Temple's inequality for Rydberg atoms with blockade on a strip of four triangles

The bonds ⟨ij⟩ are 1–2, 1–3, 2–3, 2–4, 3–4, 3–5, 4–5, 4–6, 5–6. Each atom is 0 or 1 (excited, at energy δ), and bonded atoms are never both excited. Each allowed flip has amplitude −g. Enclose the lowest eigenvalue E₀ for
  (a) g = 1; δ = 1
  (b) g = 1; δ = 4
  (c) g = 1; δ = −2

Bounds on energies and overlaps are rounded outwards (lower ones down, upper ones up). Percentages come from the rounded numbers as printed.

(a) No off-diagonal element is positive, so by Perron–Frobenius some ground state is nonnegative and has every symmetry. Up to the site permutation (1 6)(2 5)(3 4), the amplitudes (with their weights) are ψ₁ on 000000 (1), ψ₂ on 100000 (2), ψ₃ on 010000 (2), ψ₄ on 001000 (2), ψ₅ on 100100 (2), ψ₆ on 100010 (2), ψ₇ on 100001 (1), ψ₈ on 010010 (1). The weight w counts the configurations that share an amplitude. H is symmetric for the squared norm Σ wψ², and ⟨H⟩ = Σ wψ(Hψ)/Σ wψ². On the amplitudes, H acts as
  (Hψ)₁ = −2ψ₂ − 2ψ₃ − 2ψ₄
  (Hψ)₂ = −ψ₁ + ψ₂ − ψ₅ − ψ₆ − ψ₇
  (Hψ)₃ = −ψ₁ + ψ₃ − ψ₆ − ψ₈
  (Hψ)₄ = −ψ₁ + ψ₄ − ψ₅
  (Hψ)₅ = −ψ₂ − ψ₄ + 2ψ₅
  (Hψ)₆ = −ψ₂ − ψ₃ + 2ψ₆
  (Hψ)₇ = −2ψ₂ + 2ψ₇
  (Hψ)₈ = −2ψ₃ + 2ψ₈

Delete row and column 1. What is left maps (2, 1, 1, 1, 1, 2, 1) to (−2, −1, 0, −1, −1, 0, 0), so none of its levels is below the smallest entry-by-entry ratio of the second vector to the first (Barta). By interlacing, the second level of these equations is at least β = −1. Then ⟨(H − E₀)(H − β)⟩ ≥ 0 gives E₀ ≥ ⟨H⟩ − σ²/(β − ⟨H⟩), for a state of variance σ² with ⟨H⟩ < β (Temple), while E₀ ≤ ⟨H⟩.

ψ = (4, 2, 2, 1, 1, 1, 1, 1) has Hψ = (−10, −5, −4, −4, −1, −2, −2, −2), and
  ⟨ψ|ψ⟩ = 16 + 8 + 8 + 2 + 2 + 2 + 1 + 1 = 40
  ⟨ψ|Hψ⟩ = −40 − 20 − 16 − 8 − 2 − 4 − 2 − 2 = −94
  ⟨Hψ|Hψ⟩ = 100 + 50 + 32 + 32 + 2 + 8 + 4 + 4 = 232
So ⟨H⟩ = −94/40 = −2.35 and σ² = 232/40 − (94/40)² = 0.2775. In terms of the three sums, Temple's bound is (β⟨ψ|Hψ⟩ − ⟨Hψ|Hψ⟩)/(β⟨ψ|ψ⟩ − ⟨ψ|Hψ⟩), so E₀ ≥ [94 − 232]/[−40 + 94] = −23/9 ≥ −2.5556.

ψ = (15, 7, 6, 5, 3, 3, 3, 3) has Hψ = (−36, −17, −15, −13, −6, −7, −8, −6), and
  ⟨ψ|ψ⟩ = 225 + 98 + 72 + 50 + 18 + 18 + 9 + 9 = 499
  ⟨ψ|Hψ⟩ = −540 − 238 − 180 − 130 − 36 − 42 − 24 − 18 = −1208
  ⟨Hψ|Hψ⟩ = 1296 + 578 + 450 + 338 + 72 + 98 + 64 + 36 = 2932
So ⟨H⟩ = −1208/499 ≤ −2.4208 and σ² = 2932/499 − (1208/499)² ≈ 0.0153. Then E₀ ≥ [1208 − 2932]/[−499 + 1208] = −1724/709 ≥ −2.4316. This state's squared overlap with the ground state is at least (β − ⟨H⟩)/(β − E₀) (Eckart), and so by the lower bound at least 0.992.

Hence −2.4316 ≤ E₀ ≤ −2.4208, a gap of 0.45% of the trial energy's depth below the best unsymmetrized configuration (at 0). Numerically (uncertified) E₀ ≈ −2.4238, so the lower bound has 72% of the slack.

(b) Now
  (Hψ)₁ = −2ψ₂ − 2ψ₃ − 2ψ₄
  (Hψ)₂ = −ψ₁ + 4ψ₂ − ψ₅ − ψ₆ − ψ₇
  (Hψ)₃ = −ψ₁ + 4ψ₃ − ψ₆ − ψ₈
  (Hψ)₄ = −ψ₁ + 4ψ₄ − ψ₅
  (Hψ)₅ = −ψ₂ − ψ₄ + 8ψ₅
  (Hψ)₆ = −ψ₂ − ψ₃ + 8ψ₆
  (Hψ)₇ = −2ψ₂ + 8ψ₇
  (Hψ)₈ = −2ψ₃ + 8ψ₈

Delete row and column 1. What is left maps (5, 4, 2, 2, 2, 2, 2) to (14, 12, 6, 9, 7, 6, 8), so β = 14/5.

ψ = (4, 1, 1, 1, 0, 0, 0, 0) has Hψ = (−6, 0, 0, 0, −2, −2, −2, −2), and
  ⟨ψ|ψ⟩ = 16 + 2 + 2 + 2 = 22
  ⟨ψ|Hψ⟩ = −24
  ⟨Hψ|Hψ⟩ = 36 + 8 + 8 + 4 + 4 = 60
So ⟨H⟩ = −24/22 = −12/11 ≤ −1.0909 and σ² = 60/22 − (24/22)² ≈ 1.5372. Then E₀ ≥ [(14/5)·(−24) − 60]/[(14/5)·22 + 24] = −159/107 ≥ −1.4860.

ψ = (15, 3, 3, 3, 1, 1, 1, 1) has Hψ = (−18, −6, −5, −4, 2, 2, 2, 2), and
  ⟨ψ|ψ⟩ = 225 + 18 + 18 + 18 + 2 + 2 + 1 + 1 = 285
  ⟨ψ|Hψ⟩ = −270 − 36 − 30 − 24 + 4 + 4 + 2 + 2 = −348
  ⟨Hψ|Hψ⟩ = 324 + 72 + 50 + 32 + 8 + 8 + 4 + 4 = 502
So ⟨H⟩ = −348/285 = −116/95 ≤ −1.2210 and σ² = 502/285 − (348/285)² ≈ 0.2704. Then E₀ ≥ [(14/5)·(−348) − 502]/[(14/5)·285 + 348] = −3691/2865 ≥ −1.2884. This state's squared overlap with the ground state is at least 0.983.

Hence −1.2884 ≤ E₀ ≤ −1.2210, a gap of 5.5% of the trial energy's depth below the best unsymmetrized configuration (at 0). Numerically E₀ ≈ −1.2477, so the lower bound has 60% of the slack.

(c) Now
  (Hψ)₁ = −2ψ₂ − 2ψ₃ − 2ψ₄
  (Hψ)₂ = −ψ₁ − 2ψ₂ − ψ₅ − ψ₆ − ψ₇
  (Hψ)₃ = −ψ₁ − 2ψ₃ − ψ₆ − ψ₈
  (Hψ)₄ = −ψ₁ − 2ψ₄ − ψ₅
  (Hψ)₅ = −ψ₂ − ψ₄ − 4ψ₅
  (Hψ)₆ = −ψ₂ − ψ₃ − 4ψ₆
  (Hψ)₇ = −2ψ₂ − 4ψ₇
  (Hψ)₈ = −2ψ₃ − 4ψ₈

Delete row and column 2. What is left maps (2, 3, 1, 1, 3, 1, 5) to (−8, −16, −5, −5, −15, −4, −26), so β = −16/3.

ψ = (2, 3, 2, 1, 2, 3, 4, 2) has Hψ = (−12, −17, −11, −6, −12, −17, −22, −12), and
  ⟨ψ|ψ⟩ = 4 + 18 + 8 + 2 + 8 + 18 + 16 + 4 = 78
  ⟨ψ|Hψ⟩ = −24 − 102 − 44 − 12 − 48 − 102 − 88 − 24 = −444
  ⟨Hψ|Hψ⟩ = 144 + 578 + 242 + 72 + 288 + 578 + 484 + 144 = 2530
So ⟨H⟩ = −444/78 = −74/13 ≤ −5.6923 and σ² = 2530/78 − (444/78)² ≈ 0.0335. Then E₀ ≥ [−(16/3)·(−444) − 2530]/[−(16/3)·78 + 444] = −81/14 ≥ −5.7858.

ψ = (9, 12, 8, 5, 10, 12, 14, 9) has Hψ = (−50, −69, −46, −29, −57, −68, −80, −52), and
  ⟨ψ|ψ⟩ = 81 + 288 + 128 + 50 + 200 + 288 + 196 + 81 = 1312
  ⟨ψ|Hψ⟩ = −450 − 1656 − 736 − 290 − 1140 − 1632 − 1120 − 468 = −7492
  ⟨Hψ|Hψ⟩ = 2500 + 9522 + 4232 + 1682 + 6498 + 9248 + 6400 + 2704 = 42786
So ⟨H⟩ = −7492/1312 = −1873/328 ≤ −5.7103 and σ² = 42786/1312 − (7492/1312)² ≈ 0.0030. Then E₀ ≥ [−(16/3)·(−7492) − 42786]/[−(16/3)·1312 + 7492] = −4243/742 ≥ −5.7184. This state's squared overlap with the ground state is at least 0.978.

Hence −5.7184 ≤ E₀ ≤ −5.7103, a gap of 0.47% of the trial energy's depth below the best unsymmetrized configuration (at −4). Numerically E₀ ≈ −5.71108, so the lower bound has 90% of the slack.